Frustrating spins 1/2 on a 13-site fragment of the kagome lattice

All 13 sites have spin s = 1/2. H = Σ J Sᵢ·Sⱼ over 16 bonds:
J = 1 on 1–4, 2–5, 3–5, 4–6, 5–7, 5–8, 6–9, 7–9, 8–10, 9–11, 9–12, 10–13
J = x on 2–3, 6–7, 7–8, 11–12
As x rises from 0, bound the first point x* at which the ground state's total spin changes.

Bounds are rounded outwards (lower ones down, upper ones up), and the intercepts and slopes of the states' lines are rounded up. Percentages come from the printed bounds.

Write H = A + xB. For x ≤ 0, Lieb–Mattis applies to the sublattices {1,2,3,6,7,8,11,12,13} and {4,5,9,10}, of spins 9×1/2 = 9/2 and 4×1/2 = 2, so S = 5/2. Let E be the lowest energy with S = 5/2, and F that of the other 6 sectors. Certified diagonalization (0.2 s) gives, at x = 0:
S | multiplets | energy ≥ | slope ⟨B⟩ ≤
1/2 | 429 | −4.591 | 0.566
3/2 | 572 | −4.724 | 0.718
5/2 | 429 | −4.846 | 0.890
7/2 | 208 | −3.472 | 0.936
9/2 | 65 | −2.075 | 0.958
11/2 | 12 | 0.311 | 0.975
The one sector left out has energy ≥ 2.999.

Split B into solvable pieces, with S(…) summing spins:
  S₇·S(6,8) ≥ −(1/2)×(1 + 1) = −1
  S₂·S₃ ≥ −(1/2)×(1/2 + 1) = −0.75; likewise S₁₁·S₁₂
So B ≥ −1 − 2×0.75 = −2.5. By Weyl, F ≥ −4.724 − 2.5x while E's state at x = 0 gives E ≤ −4.845 + 0.89x, so x* ≥ 0.121/3.39 ≥ 0.0356.

E and F are concave, so they lie above their chords and below their states' lines ⟨A⟩ + x⟨B⟩. The spin holds while one of E's lines is under F's chords, and has changed once one of F's lines is under E's chords. A coarse scan first finds the spin changed at x = 1, so start there.
x = 1: E ≥ −4.047 with line −4.674 + 0.628x, and F ≥ −4.905 (S = 1/2) with line −3.566 − 1.338x.
  −4.845 + 0.89x minus F's chord is −0.121 at 0 and 0.95 at 1, so x* ≥ 1×0.121/1.071 ≥ 0.11.
  −3.566 − 1.338x minus E's chord is 1.28 at 0 and −0.857 at 1, so x* ≤ 1×1.28/2.137 ≤ 0.60.
x = 0.5: E ≥ −4.417 with line −4.825 + 0.819x, and F ≥ −4.407 (S = 3/2) with line −4.677 + 0.542x.
  [0, 0.5] is safe: at worst, at 0.5, −4.415 < −4.407.
  −4.825 + 0.819x minus F's chord is −0.0085 at 0.5 and 0.899 at 1, so x* ≥ 0.5 + 0.5×0.0085/0.9075 ≥ 0.504.
  −4.677 + 0.542x minus E's chord is 0.011 at 0.5 and −0.088 at 1, so x* ≤ 0.5 + 0.5×0.011/0.099 ≤ 0.556.
x = 0.58: E ≥ −4.352 with line −4.815 + 0.8x, and F ≥ −4.395 (S = 3/2) with line −4.308 − 0.149x.
  −4.825 + 0.819x minus F's chord is −0.0085 at 0.5 and 0.04502 at 0.58, so x* ≥ 0.5 + 0.08×0.0085/0.05352 ≥ 0.512.
  −4.308 − 0.149x minus E's chord is 0.0345 at 0.5 and −0.04242 at 0.58, so x* ≤ 0.5 + 0.08×0.0345/0.07692 ≤ 0.536.
x = 0.52: E ≥ −4.4003 with line −4.8234 + 0.8138x, and F ≥ −4.3961 (S = 3/2) with line −4.6733 + 0.5333x.
  [0.5, 0.52] is safe: at worst, at 0.52, −4.400 < −4.397.
  −4.8234 + 0.8138x minus F's chord is −0.004124 at 0.52 and 0.043604 at 0.58, so x* ≥ 0.52 + 0.06×0.004124/0.047728 ≥ 0.525.
x = 0.54: E ≥ −4.3841 with line −4.821 + 0.8093x, and F ≥ −4.3897 (S = 3/2) with line −4.3278 − 0.1145x.
  −4.8234 + 0.8138x minus F's chord is −0.004124 at 0.52 and 0.005752 at 0.54, so x* ≥ 0.52 + 0.02×0.004124/0.009876 ≥ 0.5283.
  −4.3278 − 0.1145x minus E's chord is 0.01296 at 0.52 and −0.00553 at 0.54, so x* ≤ 0.52 + 0.02×0.01296/0.01849 ≤ 0.5341.
x = 0.53: E ≥ −4.3922 with line −4.8222 + 0.8116x, and F ≥ −4.3908 (S = 3/2) with line −4.6711 + 0.5292x.
  [0.52, 0.53] is safe: at worst, at 0.53, −4.392 < −4.391.
  −4.8234 + 0.8138x minus F's chord is −0.001286 at 0.53 and 0.005752 at 0.54, so x* ≥ 0.53 + 0.01×0.001286/0.007038 ≥ 0.5318.
x = 0.535: E ≥ −4.3882 with line −4.8216 + 0.8104x, and F ≥ −4.3897 (S = 1/2) with line −4.4509 + 0.1146x.
  −4.8216 + 0.8104x minus F's chord is −0.001288 at 0.53 and 0.001664 at 0.535, so x* ≥ 0.53 + 0.005×0.001288/0.002952 ≥ 0.5321.
  −4.4509 + 0.1146x minus E's chord is 0.002038 at 0.53 and −0.001389 at 0.535, so x* ≤ 0.53 + 0.005×0.002038/0.003427 ≤ 0.5330.

So 0.5321 ≤ x* ≤ 0.5330. The width is 0.17% of the lower end, and Weyl's bound reached 6.7% of that end. To first order in x, S = 3/2 would cross at (−4.724 + 4.846)/(0.89 − 0.718) ≈ 0.709. Classical spins start to cant near 0.500. Further diagonalization finds a ground state with S = 1/2 at x = 0.535, 1, 1.5, 2, 3, 5 and 10.